Making a bootstrap see the offset charge of a Cooper-pair box with Josephson energy −8 cos φ + 0.25 sin 2φ + 0.5 cos 3φ

An island has H = 4(n − g)² + V in units of e²/2C, with V = −8 cos φ + 0.25 sin 2φ + 0.5 cos 3φ and offset charge g = 0.3. The phase has period 2π, and n = −i d/dφ counts Cooper pairs, with no cut-off. Bound the ground energy E₀.

Bounds, including those on ε and the shift, are rounded outwards (lower ones down, upper ones up). Gaps and percentages come from the printed numbers.

The charging energy is 4n² − 2.4n + 0.36. With u = exp(iφ), n − g has the same commutators as n, so squares alone can't prove more than the ground energy at g = 0. But charges are integers, which makes P = n(n − 1) nonnegative.

The bound that ignores the offset is min ε, where ε is the local energy of any exp F at g = 0. Take
  F = 0.89 cos φ − 0.01 sin 2φ − 0.02 cos 3φ
  ∂F = −0.89 sin φ − 0.02 cos 2φ + 0.06 sin 3φ
  ε = −1.5922 − 4.44 cos φ + 0.076 sin φ + 1.7978 cos 2φ + 0.09 sin 2φ − 0.22 cos 3φ − 0.0712 sin 3φ − 0.2144 cos 4φ + 0.0048 sin 5φ + 0.0072 cos 6φ
A sum of squares proves ε ≥ −4.67, so E₀ ≥ −4.67.

Level L imposes ⟨O†O⟩ ≥ 0 on products of up to L of V's exponentials, or up to L − 1 and one charge, and ⟨O†PO⟩ ≥ 0 on products of up to L − 1. The duals are checked exactly. The gap is the distance to the best upper bound, relative to the shift E₀(g) − E₀(0) ≈ 0.0143.

L | free moments | lower bound without P | with P | gap | seconds
1 | 20 | −4.284 | −4.284 | 3.8 | 0.04
2 | 56 | −4.24496 | −4.23060 | 0.038 | 0.4
3 | 92 | −4.2444052 | −4.23005584 | 2.4×10⁻⁵ | 2
4 | 128 | −4.244400598 | −4.230055503 | 7.0×10⁻⁸ | 8

A trial state with |n| ≤ 30 gives E₀ ≤ −4.230055502. At g = 0, the last bound without P and a similar trial state put E₀(0) in [−4.244400598, −4.244400570], so the shift lies in [0.014345067, 0.014345096]. At level 2 the heaviest term with P is about 0.77 O†PO, with O ≈ 1 + 0.3i − 0.3u − 0.1iu − 0.5u⁻¹ − 0.1iu⁻¹ + 0.1u² + 0.2u⁻², rounded to tenths and without any smaller terms.

kept at level 3 (selected cases) | lower bound | part of the full gain
no P | −4.24441 | 0%
only ⟨P⟩ ≥ 0 | −4.24441 | 0%
⟨O†PO⟩ with up to one exponential | −4.23051 | 96.9%
everything | −4.23006 | 100%

The last optimum without P has ⟨n⟩ = g and ⟨n(n − 1)⟩ = 0.20, so ⟨P⟩ ≥ 0 by itself doesn't exclude it.

As the offset varies:

g | E₀, from level 3 and a trial state
0.1 | [−4.2423307, −4.2423209]
0.2 | [−4.2368592, −4.2368550]
0.4 | [−4.2245191, −4.2245190]
0.5 | [−4.2223959, −4.2223958]